The order of the low levels of BH₂⁵⁺ (isosceles triangle with apex angle 120°, R = 2 bohr)

Two electrons move in the continuum around fixed nuclei: H(1) and H(2) are each a distance R from B, at an angle of 120°, where R = 2. In atomic units Ĥ = h₁ + h₂ + 1/r₁₂, with h = −∇²/2 − 1/r_H(1) − 5/r_B − 1/r_H(2). Energies omit the nuclear repulsion, 2·5/2 + 1/3.464 ≈ 5.289. The point group is C2v, with H(1) at (0, 1.73, −0.71), B at (0, 0, 0.29) and H(2) at (0, −1.73, −0.71). Levels are numbered 1¹A₁, 2¹A₁, … in each sector. How much of their order can be proved?

Bounds are rounded outwards (lower ones down, upper ones up). Gaps come from the printed numbers.

The states of h below −1.87 are counted by the eigenvalues above 1 of its Birman–Schwinger kernel. Expanding that in 1518 Sturmians, with a bound on the rest, shows that eigenvalue number 15 is at most 0.937, so there are only 14: 7×a₁ + 3×b₂ + 3×b₁ + a₂. Gaussian orbitals |i⟩ approximate those, and 7×a₁ + 4×b₂ + 3×b₁ + a₂ more allow for correlation. Bounds on their residuals prove h ≥ Σ eᵢ|i⟩⟨i| − 1.87(1 − P), where P projects on all 29. These are the main ones used below, with their radius about the centre of charge, their mean inverse distance from each kind of centre (which shows where they sit) and their e:

orbital | √⟨r²⟩ | ⟨1/r_H(1)⟩ | ⟨1/r_B⟩ | e
1a₁ | 0.448 | 0.50 | 5.00 | −13.504
2a₁ | 1.13 | 0.60 | 1.21 | −4.288
1b₂ | 1.16 | 0.58 | 1.20 | −4.228
1b₁ | 1.10 | 0.48 | 1.27 | −4.073
3a₁ | 1.3 | 0.43 | 1.28 | −3.978
2b₂ | 2.0 | 0.80 | 0.68 | −2.770
4a₁ | 2.0 | 0.79 | 0.67 | −2.691

Without repulsion a configuration has its bare energy, the sum of its e. A state with an electron outside P is only known to lie above −13.504 − 1.87 = −15.374, a ceiling on every bound from these orbitals. Bazley's projection restores part of the repulsion: by Cauchy–Schwarz, 1/r₁₂ is at least the operator that is (Q r₁₂ Q)⁻¹ on a set Q of configurations and 0 elsewhere, so that replacement lowers every level. Here Q holds all 841 products, and the true Ĥ in the same space gives upper bounds (13 s). Each gap is relative to the level's distance below the one-electron ion at −13.500.

level | leading configuration (uncertified) | its bare energy | lower | upper | gap
1¹A₁ | (1a₁)² 98% | −13.504 − 13.504 = −27.008 | −24.232 | −24.023 | 2.0%
1³A₁ | 1a₁ 2a₁ 92% | −13.504 − 4.288 = −17.792 | −16.878 | −16.866 | 0.36%
2¹A₁ | 1a₁ 2a₁ 91% | −13.504 − 4.288 = −17.792 | −16.771 | −16.739 | 0.99%
1³B₂ | 1a₁ 1b₂ 94% | −13.504 − 4.228 = −17.732 | −16.736 | −16.723 | 0.40%
1¹B₂ | 1a₁ 1b₂ 91% | −13.504 − 4.228 = −17.732 | −16.668 | −16.643 | 0.80%
1³B₁ | 1a₁ 1b₁ 96% | −13.504 − 4.073 = −17.577 | −16.514 | −16.499 | 0.50%
2³A₁ | 1a₁ 3a₁ 93% | −13.504 − 3.978 = −17.482 | −16.469 | −16.454 | 0.51%
1¹B₁ | 1a₁ 1b₁ 94% | −13.504 − 4.073 = −17.577 | −16.425 | −16.394 | 1.1%
3¹A₁ | 1a₁ 3a₁ 92% | −13.504 − 3.978 = −17.482 | −16.365 | −16.331 | 1.2%
2³B₂ | 1a₁ 2b₂ 95% | −13.504 − 2.770 = −16.274 | −15.645 | −15.611 | 1.6%
3³A₁ | 1a₁ 4a₁ 97% | −13.504 − 2.691 = −16.195 | −15.610 | −15.578 | 1.5%
2¹B₂ | 1a₁ 2b₂ 91% | −13.504 − 2.770 = −16.274 | −15.609 | −15.562 | 2.3%
4¹A₁ | 1a₁ 4a₁ 93% | −13.504 − 2.691 = −16.195 | −15.573 | −15.527 | 2.3%

The same calculation puts every other level at −15.374 or above, so exactly 7·1 + 6·3 = 25 states lie lower, counting each level's spin and spatial degeneracy. The proved order is 1¹A₁ < 1³A₁ < 2¹A₁ < 1³B₂ < 1¹B₂ < 1³B₁ < 2³A₁ < 1¹B₁ < 3¹A₁ < 2³B₂ < {3³A₁, 2¹B₂, 4¹A₁}, with chains of overlapping enclosures in braces. Within braces, 3³A₁ lies below 4¹A₁. Repulsion puts 2³A₁ below 1¹B₁, although 1a₁ 3a₁ starts 0.095 above 1a₁ 1b₁.

Separate Temple–Lehmann bounds with correlated Gaussians narrow 1¹A₁ to [−24.0316856, −24.0316412], 1³A₁ to [−16.868653, −16.867974], 2¹A₁ to [−16.74236, −16.74155], 1³B₂ to [−16.724773, −16.724190] and 3¹A₁ to [−16.3368, −16.3353].

Where one configuration makes up at least half of both a triplet and a singlet of the same symmetry, the best of these enclosures test Hund's rule. The means are those of the pure configuration in each spin:

configuration | levels | ⟨r₁₂⟩ | ⟨1/r₁₂⟩ | singlet − triplet | lower level
1a₁ 2a₁ | 1³A₁, 2¹A₁ | 1.20, 1.17 | 0.999, 1.19 | [0.125614, 0.127103] | triplet
1a₁ 1b₂ | 1³B₂, 1¹B₂ | 1.12, 1.07 | 1.09, 1.25 | [0.056190, 0.081773] | triplet
1a₁ 1b₁ | 1³B₁, 1¹B₁ | 1.06, 1.00 | 1.14, 1.32 | [0.074, 0.120] | triplet
1a₁ 3a₁ | 2³A₁, 3¹A₁ | 1.13, 1.09 | 1.06, 1.26 | [0.1172, 0.1337] | triplet
1a₁ 2b₂ | 2³B₂, 2¹B₂ | 1.95, 1.94 | 0.643, 0.690 | [0.002, 0.083] | triplet
1a₁ 4a₁ | 3³A₁, 4¹A₁ | 2.00, 1.99 | 0.608, 0.658 | [0.005, 0.083] | triplet